Magnetization steps of spins 3/2 on a polyhedron of 10 triangles and 3 quadrilaterals

All 10 sites have spin s = 3/2. H = Σ J Sᵢ·Sⱼ over 21 bonds:
J = 1 on the path 1–2–…–10, 1–4, 1–9, 2–4, 2–7, 2–10, 3–6, 4–6, 4–9, 5–9, 6–8, 7–10, 8–10
Bound the lowest energy E(S) of each total spin. With M the total Sᶻ, which M are provably the ground state's in H − hM?

Bounds on E(S) are rounded outwards (lower ones down, upper ones up), and the largest ε is rounded up. Gaps, steps and percentages come from the printed numbers.

The polarized state has E(15) = 21×2.25 = 47.25. A magnon Σ uᵢS⁻ᵢ lowers this by ε if εuᵢ = Σⱼ J sⱼ(uᵢ − uⱼ). Here Σⱼ J sⱼ is 4.5 on {1,3,5}, 7.5 on {2,6,9}, 9 on {4} and 6 on {7,8,10}, which leads to ε(ε³ − (39/2)ε² + (477/4)ε − 1809/8)²(ε³ − 24ε² + (693/4)ε − 675/2) = 0. The largest ε is the top root of ε³ − 24ε² + (693/4)ε − 675/2, just under 11.3967. With each spin split into 2s spins 1/2, magnons are bosons whose hard cores and SᶻSᶻ repulsion (J > 0) only raise the energy, so E(15 − k) ≥ 47.25 − 11.3967k, and ε is the saturation field.

For S = 6, split H − 4.5M into solvable pieces, whose minima add up to a lower bound. S(A) sums the spins on the sites A, and a ⊗ b → c gives the sizes of two spins and of their sum. M′ is a piece's own M:
  0.3 S₂·S(1,3) − 0.7M′ is least at 3/2 ⊗ 3 → 3/2: 0.3×(−6) − 0.7×(3/2) = −2.85; likewise S₆·S(3,5) and S₉·S(1,5)
  0.1 S₂·S(1,3,7) − 0.4M′ is least at 3/2 ⊗ 9/2 → 3: 0.1×(−8.25) − 0.4×3 = −2.025; likewise S₂·S(1,3,10), S₆·S(3,5,7), S₆·S(3,5,8), S₉·S(1,5,8) and S₉·S(1,5,10)
  0.25 S(1,2,4)² − 0.75M′ is least at spin 1/2: 0.25×0.75 − 0.75×(1/2) = −0.1875; likewise S(1,4,9)², S(2,3,4)², S(3,4,6)², S(4,5,6)² and S(4,5,9)²
  0.45 S(2,7,10)² − 1.5M′ is least at spin 3/2: 0.45×3.75 − 1.5×(3/2) = −0.5625; likewise S(6,7,8)² and S(8,9,10)²
  0.05 S(7,8,10)² − 0.7M′ is least at spin 9/2: 0.05×24.75 − 0.7×(9/2) = −1.9125
Bonds in several pieces get their full J: 0.5 + 0.3 + 2×0.1 = 1 on 1–2; 2×0.5 = 1 on 1–4, 2–4; 0.9 + 0.1 = 1 on 2–7, 7–8 (and bonds equivalent by symmetry). The pieces' fields total 2×0.75 + 2×0.7 + 4×0.4 = 4.5 on 1, 3, 5; 1.5 + 2×0.75 + 0.7 + 2×0.4 = 4.5 on 2, 6, 9; 6×0.75 = 4.5 on 4; 2×1.5 + 0.7 + 2×0.4 = 4.5 on 7, 8, 10. Subtract the squares' s(s+1) terms, 32.625. The sum is −3×2.85 − 6×2.025 − 6×0.1875 − 3×0.5625 − 1.9125 − 32.625 = −58.05, so at M = S, E(S) ≥ −58.05 + 4.5S.

A moment bound minimizes ⟨H⟩ requiring only ⟨O†O⟩ ≥ 0 for spin polynomials O of a given degree (at degree 3, scalars and vectors on connected sites), and that S² acts as S(S+1) in the moments used. From degree 2 it also uses two facts about a sector's lowest state: ⟨[H, Sᵢ·Sⱼ×Sₖ]⟩ = 0, and ⟨[O, [H, O]]⟩ ≥ 0 for O = Σ c Sᵢ·Sⱼ. At S = 6 the sizes are 12 (<0.1 s), 216 (0.2 s) and 1824 (5 s) moments. Certified bounds on E(S), with the pieces retuned for each S:
S | multiplets | magnons ≥ | pieces ≥ | degree 1 ≥ | degree 2 ≥ | degree 3 ≥ | trial ≤
14 | 9 | 35.853 | 34.568 | 18.530 | 35.761 | 35.853 | 35.854
13 | 45 | 24.456 | 23.540 | 8.672 | 25.271 | 25.472 | 25.475
12 | 165 | 13.059 | 13.384 | −0.432 | 15.730 | 16.019 | 16.033
11 | 485 | 1.663 | 3.713 | −8.801 | 7.050 | 7.379 | 7.404
10 | 1197 | −9.734 | −4.319 | −16.447 | −0.850 | −0.516 | −0.485
9 | 2553 | −21.131 | −12.045 | −23.379 | −8.002 | −7.691 | −7.656
8 | 4785 | −32.527 | −19.337 | −29.606 | −14.421 | −14.155 | −14.122
7 | 7965 | −43.924 | −25.389 | −34.413 | −20.110 | −19.911 | −19.886
6 | 11,845 | −55.321 | −30.859 | −36.585 | −25.029 | −24.948 | −24.941
5 | 15,753 | −66.717 | −35.302 | −38.201 | −27.387 | −27.029 | −26.914
4 | 18,657 | −78.114 | −38.450 | −39.242 | −29.113 | −28.803 | −28.657
3 | 19,425 | −89.511 | −40.500 | −39.689 | −30.240 | −29.864 | −29.453
2 | 17,225 | −100.908 | −40.500 | −39.510 | −30.743 | −30.316 | −30.030
1 | 11,925 | −112.304 | −40.500 | −38.653 | −30.593 | −30.133 | −29.594
0 | 4269 | −123.701 | −40.500 | −36.339 | −29.736 | −29.255 | −28.968

Relative to the spectrum's width, about 47.25 + 30.03 = 77.28, the worst gaps to the trial energies are 123% for magnons (at S = 0), 15% for pieces (at S = 0), 22% for degree 1 (at S = 14), 1.3% for degree 2 (at S = 1) and 0.70% for degree 3 (at S = 1).

M = S is lowest wherever its trial energy − hS is below the lower bound − hS′ of every other spin S′. That proves these steps below saturation:
  M = 2 between h = −30.03 + 30.133 = 0.103 and −29.864 + 30.03 = 0.166
  M = 4 between h = −28.657 + 29.864 = 1.207 and −27.029 + 28.657 = 1.628
  M = 5 between h = −26.914 + 28.803 = 1.889 and −24.948 + 26.914 = 1.966
  M = 6 between h = −24.941 + 27.029 = 2.088 and −19.911 + 24.941 = 5.03
  M = 7 between h = −19.886 + 24.948 = 5.062 and −14.155 + 19.886 = 5.731
  M = 8 between h = −14.122 + 19.911 = 5.789 and −7.691 + 14.122 = 6.431
  M = 9 between h = −7.656 + 14.155 = 6.499 and −0.516 + 7.656 = 7.14
  M = 10 between h = −0.485 + 7.691 = 7.206 and 7.379 + 0.485 = 7.864
  M = 11 between h = 7.404 + 0.516 = 7.92 and 16.019 − 7.404 = 8.615
  M = 12 between h = 16.033 − 7.379 = 8.654 and 25.472 − 16.033 = 9.439
  M = 13 between h = 25.475 − 16.019 = 9.456 and 35.853 − 25.475 = 10.378
  M = 14 between h = 35.854 − 25.472 = 10.382 and 47.25 − 35.854 = 11.396
The widest of these, at 2/5 of the full M, spans 26% of the saturation field. With the upper and lower bounds swapped, the same test shows that S = 0 is never lowest at any h ≥ 0. The table leaves M = 1 and 3 undecided.